Density-matrix bounds for singlet dibromocarbene (CBr₂) as the orbital space grows

The model geometry, chosen for the singlet, is C2v, with these bond lengths in Å: each C–Br 1.88. Angle: Br1–C–Br2 110°. H(M) is the Coulomb Hamiltonian of 6 electrons in the 3 highest filled orbitals of restricted Hartree–Fock/cc-pVDZ and the first M − 3 of their MP2 natural virtual orbitals, with 35 inner orbitals (14 a₁, 4 a₂, 5 b₁, 12 b₂) kept full. This finite model is defined by its integrals in double precision, and its lower bounds say nothing about the continuum.

Orbitals (C2v labels; main atomic weights; outer means beyond the valence shells):
1 (a₂): nonbonding π; Br 4p 100%
2 (b₂): nonbonding; Br 4p 100%
3 (a₁): in-plane π*(C–Br); Br 4p 51%, C 2p 34%
4 (b₁): π*(C–Br); C 2p 65%, Br 4p 13%, non-valence 22%
5 (b₂): σ*(C–Br); C 2p 47%, Br 4p 28%, non-valence 21%
6 (a₁): σ*(C–Br); Br 4p 31%, C 2p 27%, non-valence 29%
7 (a₁): outer
8 (a₂), 9 (b₂), 10 (a₁), 11 (b₁), 12 (b₂), 13 (a₂): outer Br d
14 (b₂): outer

E(M) is its lowest singlet eigenvalue, in millihartree (mEh) from the Hartree–Fock determinant Φ, at −5182.5204 hartree. How tight are the lower bounds at M = 4, 5, 6, 9, 10, 12 and 14, and does a bound for one space hold in the next?

Energy bounds are rounded outwards (lower ones down, upper ones up), and the tabulated MP2, CCSD and CCSD(T) energies towards E. The gaps and percentages that follow come from the printed numbers, and are rounded up where marked ≤.

⟨H⟩ is linear in the one- and two-electron density matrices (the moments), so its minimum under conditions that every state obeys is a lower bound, here certified in interval arithmetic. The minimizing moments are called the optimum. With annihilators a, occupations n = a†a and their total N, ⟨B†B⟩ ≥ 0 for any linear combination B of monomials aa (D), a†a† (Q) or a†a (G). For aaa (T1) or a†aa (T2), the three-electron terms cancel in ⟨B†B + BB†⟩ ≥ 0. The moments are spin-invariant, and obey the sum rules ⟨X(N − 6)⟩ = ⟨XS_z⟩ = 0 for X = 1 or a†a.

The MP2 occupations of orbitals 4 to 14 are 0.0081, 0.0064, 0.0056, 0.0045, 0.0041, 0.0040, 0.0036, 0.0033, 0.0027, 0.0023, 0.0018. Full CI gives the trial states Ψ, which are numerically exact.
M | determinants | totally symmetric singlet functions | distinct moments | E ≤
4 | C(4,3)² = 16 | 4 | 32 | −3.0016
5 | C(5,3)² = 100 | 17 | 64 | −8.5543
6 | C(6,3)² = 400 | 52 | 117 | −12.7162
9 | C(9,3)² = 7,056 | 666 | 492 | −26.8062
10 | C(10,3)² = 14,400 | 1,294 | 737 | −31.6303
12 | C(12,3)² = 48,400 | 4,022 | 1,446 | −40.35
14 | C(14,3)² = 132,496 | 10,504 | 2,599 | −46.84

Lower bounds, each with its gap over the correlation energy −E(M) and its seconds (– was not run):
M | DQ | DQG | DQG+T1 | DQG+T1+T2
4 | −3.0017 (≤ 0.0034%, 0.03) | −3.0017 (≤ 0.0034%, 0.06) | −3.0017 (≤ 0.0034%, 0.08) | −3.0017 (≤ 0.0034%, 0.1)
5 | −24.65 (188%, 0.05) | −8.7105 (1.8%, 0.1) | −8.5997 (0.53%, 0.1) | −8.5546 (0.0035%, 0.4)
6 | −59.9 (371%, 0.05) | −13.478 (6.0%, 0.09) | −13.048 (2.6%, 0.2) | −12.7260 (0.077%, 0.6)
9 | −127.5 (376%, 0.3) | −30.73 (15%, 0.4) | −29.52 (10%, 1.0) | −26.8683 (0.23%, 6.8)
10 | −143.3 (353%, 0.6) | −37.36 (18%, 0.9) | −36.12 (14%, 2.6) | −31.7441 (0.36%, 17)
12 | −168.7 (318%, 2.0) | −46.43 (15%, 3.7) | −45.60 (13%, 8.7) | –
14 | −194.9 (316%, 10) | −53.11 (13%, 13) | −52.45 (12%, 39) | –
At M = 4 there are only two holes, for which Q is exact.

At M = 5 (moments are uncertified), the DQG optimum violates T1, for example on orbitals 1 [nonbonding π], 2 [nonbonding], 3 [in-plane π*(C–Br)], 4 [π*(C–Br)] and 5 [σ*(C–Br)]. Take B₁ = a₃↑a₂↓a₂↑, B₂ = a₃↑a₁↓a₁↑, B₃ = a₄↓a₄↑a₃↑ and B₄ = a₅↓a₅↑a₃↑ (braces are anticommutators).
rounded mean of | Ψ | DQG
{B₁†, B₁} = n₂↑n₂↓n₃↑ + (1−n₂↑)(1−n₂↓)(1−n₃↑) = 1 − n₂↑ − n₂↓ − n₃↑ + n₂↑n₂↓ + n₂↑n₃↑ + n₂↓n₃↑ | 0.99430 | 0.99447
{B₂†, B₂} = n₁↑n₁↓n₃↑ + (1−n₁↑)(1−n₁↓)(1−n₃↑) | 0.99053 | 0.99047
{B₃†, B₃} = n₃↑n₄↑n₄↓ + (1−n₃↑)(1−n₄↑)(1−n₄↓) | 0.00500 | 0.00495
{B₄†, B₄} = n₃↑n₅↑n₅↓ + (1−n₃↑)(1−n₅↑)(1−n₅↓) | 0.00143 | 0.00134
{B₁†, B₂} = [n₃↑ + (1−n₃↑)]a†₂↑a†₂↓a₁↓a₁↑ = a†₂↑a†₂↓a₁↓a₁↑ | 0.00037 | 0.00036
{B₁†, B₃} = [n₃↑ + (1−n₃↑)]a†₂↑a†₂↓a₄↓a₄↑ = a†₂↑a†₂↓a₄↓a₄↑ | −0.00563 | −0.00429
{B₁†, B₄} = [n₃↑ + (1−n₃↑)]a†₂↑a†₂↓a₅↓a₅↑ = a†₂↑a†₂↓a₅↓a₅↑ | −0.01629 | −0.02017
{B₂†, B₃} = [n₃↑ + (1−n₃↑)]a†₁↑a†₁↓a₄↓a₄↑ = a†₁↑a†₁↓a₄↓a₄↑ | −0.04959 | −0.05058
{B₂†, B₄} = [n₃↑ + (1−n₃↑)]a†₁↑a†₁↓a₅↓a₅↑ = a†₁↑a†₁↓a₅↓a₅↑ | −0.00553 | −0.00697
{B₃†, B₄} = [n₃↑ + (1−n₃↑)]a†₄↑a†₄↓a₅↓a₅↑ = a†₄↑a†₄↓a₅↓a₅↑ | 0.00204 | 0.00218
For B = B₁ − B₂ − 23B₃ + 34B₄, the last column gives ⟨B†B + BB†⟩ = 0.99447 + 0.99047 + 529×0.00495 + 1156×0.00134 − 2×0.00036 + 46×0.00429 − 68×0.02017 − 46×0.05058 + 68×0.00697 − 1564×0.00218 = −0.28465, against 0.33777 in Ψ. Alone, this 4×4 block gives E ≥ −8.6799, closing 20% of the gap.

At M = 5, the DQG optimum violates T2, for example on orbitals 1 [nonbonding π], 3 [in-plane π*(C–Br)], 4 [π*(C–Br)] and 5 [σ*(C–Br)]. Take B₁ = a†₅↓a₄↑a₃↑ and B₂ = a†₃↓a₃↑a₁↑.
rounded mean of | Ψ | DQG
{B₁†, B₁} = n₃↑n₄↑(1−n₅↓) + (1−n₃↑)(1−n₄↑)n₅↓ = n₅↓ + n₃↑n₄↑ − n₃↑n₅↓ − n₄↑n₅↓ | 0.00500 | 0.00501
{B₂†, B₂} = n₁↑n₃↑(1−n₃↓) + (1−n₁↑)(1−n₃↑)n₃↓ | 0.00147 | 0.00132
{B₁†, B₂} = −[n₃↑ + (1−n₃↑)]a†₃↓a†₄↑a₅↓a₁↑ = −a†₃↓a†₄↑a₅↓a₁↑ | −0.00270 | −0.00272
In the last column the cross term's size exceeds the Cauchy–Schwarz limit √(0.00501×0.00132) = 0.00257. For B = B₁ + 2B₂, ⟨B†B + BB†⟩ = 0.00501 + 4×0.00132 − 4×0.00272 = −0.00059, against 0.00008 in Ψ. Alone, this 2×2 block gives E ≥ −8.6745, closing 23% of the gap.

At M = 6, the DQG optimum violates T1, for example on orbitals 1 [nonbonding π], 3 [in-plane π*(C–Br)], 4 [π*(C–Br)] and 5, 6 [σ*(C–Br)]. Take B₁ = a₆↓a₆↑a₁↑, B₂ = a₅↓a₄↑a₃↑ and B₃ = a₄↓a₄↑a₁↑, with {B₁†, B₂} = 0.
rounded mean of | Ψ | DQG
{B₁†, B₁} = n₁↑n₆↑n₆↓ + (1−n₁↑)(1−n₆↑)(1−n₆↓) = 1 − n₁↑ − n₆↑ − n₆↓ + n₁↑n₆↑ + n₁↑n₆↓ + n₆↑n₆↓ | 0.00569 | 0.00545
{B₂†, B₂} = n₃↑n₄↑n₅↓ + (1−n₃↑)(1−n₄↑)(1−n₅↓) | 0.00345 | 0.00235
{B₃†, B₃} = n₁↑n₄↑n₄↓ + (1−n₁↑)(1−n₄↑)(1−n₄↓) | 0.00126 | 0.00087
{B₁†, B₃} = [n₁↑ + (1−n₁↑)]a†₆↑a†₆↓a₄↓a₄↑ = a†₆↑a†₆↓a₄↓a₄↑ | 0.00188 | 0.00222
{B₂†, B₃} = [n₄↑ + (1−n₄↑)]a†₃↑a†₅↓a₄↓a₁↑ = a†₃↑a†₅↓a₄↓a₁↑ | 0.00110 | 0.00132
For B = B₁ + B₂ − 2B₃, the last column gives ⟨B†B + BB†⟩ = 0.00545 + 0.00235 + 4×0.00087 − 4×0.00222 − 4×0.00132 = −0.00288, against 0.00226 in Ψ. Alone, this 3×3 block gives E ≥ −13.427, closing 6.7% of the gap.

At M = 6, the DQG optimum violates T2, for example on orbitals 1 [nonbonding π], 3 [in-plane π*(C–Br)], 4 [π*(C–Br)] and 5 [σ*(C–Br)]. Take B₁ = a†₃↓a₅↑a₁↓ and B₂ = a†₃↓a₄↓a₃↑.
rounded mean of | Ψ | DQG
{B₁†, B₁} = n₁↓(1−n₃↓)n₅↑ + (1−n₁↓)n₃↓(1−n₅↑) = n₃↓ − n₁↓n₃↓ + n₁↓n₅↑ − n₃↓n₅↑ | 0.0057 | 0.0064
{B₂†, B₂} = n₃↑(1−n₃↓)n₄↓ + (1−n₃↑)n₃↓(1−n₄↓) | 0.0018 | 0.0007
{B₁†, B₂} = [(1−n₃↓) + n₃↓]a†₁↓a†₅↑a₄↓a₃↑ = a†₁↓a†₅↑a₄↓a₃↑ | 0.0030 | 0.0029
In the last column the cross term's size exceeds the Cauchy–Schwarz limit √(0.0064×0.0007) = 0.0021. For B = B₁ − 2B₂, ⟨B†B + BB†⟩ = 0.0064 + 4×0.0007 − 4×0.0029 = −0.0024, against 0.0009 in Ψ. Alone, this 2×2 block gives E ≥ −13.437, closing 5.4% of the gap.

The best bounds enclose the fall in E at each step. The last two columns name the first trial state that lies below the smaller space's lower bound.
step | at least | at most | undercuts DQG | undercuts DQ
4 → 5 | −3.0017 − (−8.5543) = 5.5526 | −3.0016 − (−8.5546) = 5.553 | M = 5 | M = 5
5 → 6 | −8.5546 − (−12.7162) = 4.1616 | −8.5543 − (−12.7260) = 4.1717 | M = 6 | M = 9
6 → 9 | −12.7260 − (−26.8062) = 14.0802 | −12.7162 − (−26.8683) = 14.1521 | M = 9 | none here
9 → 10 | −26.8683 − (−31.6303) = 4.762 | −26.8062 − (−31.7441) = 4.9379 | M = 10 | none here
10 → 12 | −31.7441 − (−40.35) = 8.6059 | −31.6303 − (−45.60) = 13.9697 | M = 12 | none here
12 → 14 | −45.60 − (−46.84) = 1.24 | −40.35 − (−52.45) = 12.1 | M = 14 | none here
So a bound does not carry over: the best one for M = 4, 5, 6, 9, 10 or 12 is provably false in the next space.

Floating-point approximations, and the side of E(M) on which the bounds put them:
M | MP2 | CCSD | CCSD(T)
4 | −2.00 above | −3.0016 undecided | −3.0016 undecided
5 | −6.0 above | −8.532 above | −8.5463 above
6 | −9.5 above | −12.638 above | −12.7003 above
9 | −21.4 above | −26.655 above | −26.771 above
10 | −25.4 above | −31.41 above | −31.584 above
12 | −33.4 above | −39.94 above | −40.29 above
14 | −39.4 above | −46.33 above | −46.78 above
With all 30 virtual orbitals, MP2 gives −55.1.